A donor off centre in a square quantum well

An electron between hard walls at z = 0 and 0.75 has H = ½p² − 1/r, with r measured from z = 9/32 on the axis, in effective atomic units. In the continuum, enclose E, the second level with L_z = 0, measured from (8/9)π².

Bounds are rounded outwards (lower ones down, upper ones up), with the costs Δ rounded down, and θ and the lowest K up. Percentages come from the printed bounds, and the one after “at most” is rounded up.

With ρ the distance in the plane, 1/r ≤ 1/ρ gives the two-dimensional level n = 3/2, E ≥ −2/9.

Subband n is sin(nπz/0.75). The next six subbands, 2, 3, 4, 5, 6 and 7, cost 3, 8, 15, 24, 35 and 48 times (8/9)π² more than the lowest, or at least Δ = 26.3, 70.1, 131, 210, 307 and 421. Hydrogen's ground state gives ⟨1/r⟩ ≤ √(2⟨K⟩) for the whole kinetic energy K. The ratio of that bound to K's excess over the threshold falls as K grows. So in the higher subbands it is greatest at their lowest K, about 35.1, where it's √70.2/26.3 ≤ θ = 0.32. So 0.68Δ is left after the attraction. Let V(ρ) be the elements of 1/r from the lowest subband, with V₁ the diagonal one. Keeping that subband alone, the planar well of depth V₁ bounds E from above. Completing a square with each higher subband's remaining cost gives the deeper well W = V₁ + ΣV²/(0.68Δ), which bounds it from below. The table shows three of the V. Its W sums five, unrounded, and charges the rest of the variance to the sixth Δ.
ρ | 1/ρ | V₁ | V to 2 | V to 3 | V to 4 | variance of 1/r | W | 0.99/ρ + 0.004
0.03 | 33.3 | 11.6 | 5.0 | −3.0 | −4.7 | 75 | 13.5 | 33.0
0.06 | 16.7 | 8.62 | 2.9 | −1.9 | −2.2 | 19 | 9.24 | 16.5
0.1 | 10.0 | 6.55 | 1.7 | −1.1 | −1.0 | 5.3 | 6.75 | 9.90
0.2 | 5.00 | 4.12 | 0.60 | −0.44 | −0.19 | 0.59 | 4.15 | 4.95
0.4 | 2.50 | 2.33 | 0.14 | −0.11 | −0.013 | 0.031 | 2.34 | 2.48
0.8 | 1.25 | 1.23 | 0.022 | −0.018 | 5.5e-4 | 8.4e-4 | 1.23 | 1.24
1 | 1.00 | 0.987 | 0.012 | −0.0098 | 5.1e-4 | 2.4e-4 | 0.987 | 0.994
3 | 0.333 | 0.333 | 4.7e-4 | −3.9e-4 | 3.5e-5 | 3.8e-7 | 0.333 | 0.334
5 | 0.200 | 0.200 | 1.0e-4 | −8.5e-5 | 7.9e-6 | 1.8e-8 | 0.200 | 0.202
10 | 0.100 | 0.100 | 1.3e-5 | −1.1e-5 | 1.0e-6 | 2.8e-10 | 0.100 | 0.103
The last column is proved to exceed W, so E ≥ −0.004 − 0.99²/(2·1.5²) ≥ −0.222. The mean squared separation along z is 0.5625·(19/192 − 0.5/π²) ≈ 0.0272, so far out V₁ ≈ 1/ρ − 0.0136/ρ³.

Fine staircases put V₁'s level between −0.18703 and −0.18667, so E ≤ −0.18667. All the V² add up to the variance of 1/r in the lowest subband, so W's sum can stop after a few terms, with the remainder charged to the next Δ:
terms | next Δ | lower | gap/binding | seconds
0 | 26.3 | −0.19115 | 2.4% | 0.6
1 | 70.1 | −0.18935 | 1.4% | 0.7
2 | 131 | −0.18896 | 1.2% | 0.7
3 | 210 | −0.18886 | 1.2% | 0.7
5 | 421 | −0.18879 | 1.1% | 0.8
So one subband misses at most 1.2% of the binding energy, which is taken at the upper bound. The staircases' own error is 17% of the last gap.

The one-subband state has ⟨ρ⟩ ≈ 4.14 and ⟨V₁⟩ ≈ 0.352, and ⟨V²⟩/Δ is 0.022/26.3 ≈ 8.4e-4 for 2, 0.0093/70.1 ≈ 1.3e-4 for 3, 0.015/131 ≈ 1.1e-4 for 4, 9.5e-4/210 ≈ 4.5e-6 for 5 and 0.0036/307 ≈ 1.2e-5 for 6 (uncertified).

Moving the donor (at the centre only odd n couple):
its z | θ | lower | upper | gap/binding
0.375 | 0.18 | −0.19152 | −0.19038 | 0.60%
9/32 | 0.32 | −0.18879 | −0.18667 | 1.1%
0.1875 | 0.32 | −0.17980 | −0.17737 | 1.4%
0.09375 | 0.32 | −0.16777 | −0.16643 | 0.81%
0 | 0.32 | −0.157449 | −0.156827 | 0.40%
−0.1875 | 0.32 | −0.142878 | −0.142575 | 0.21%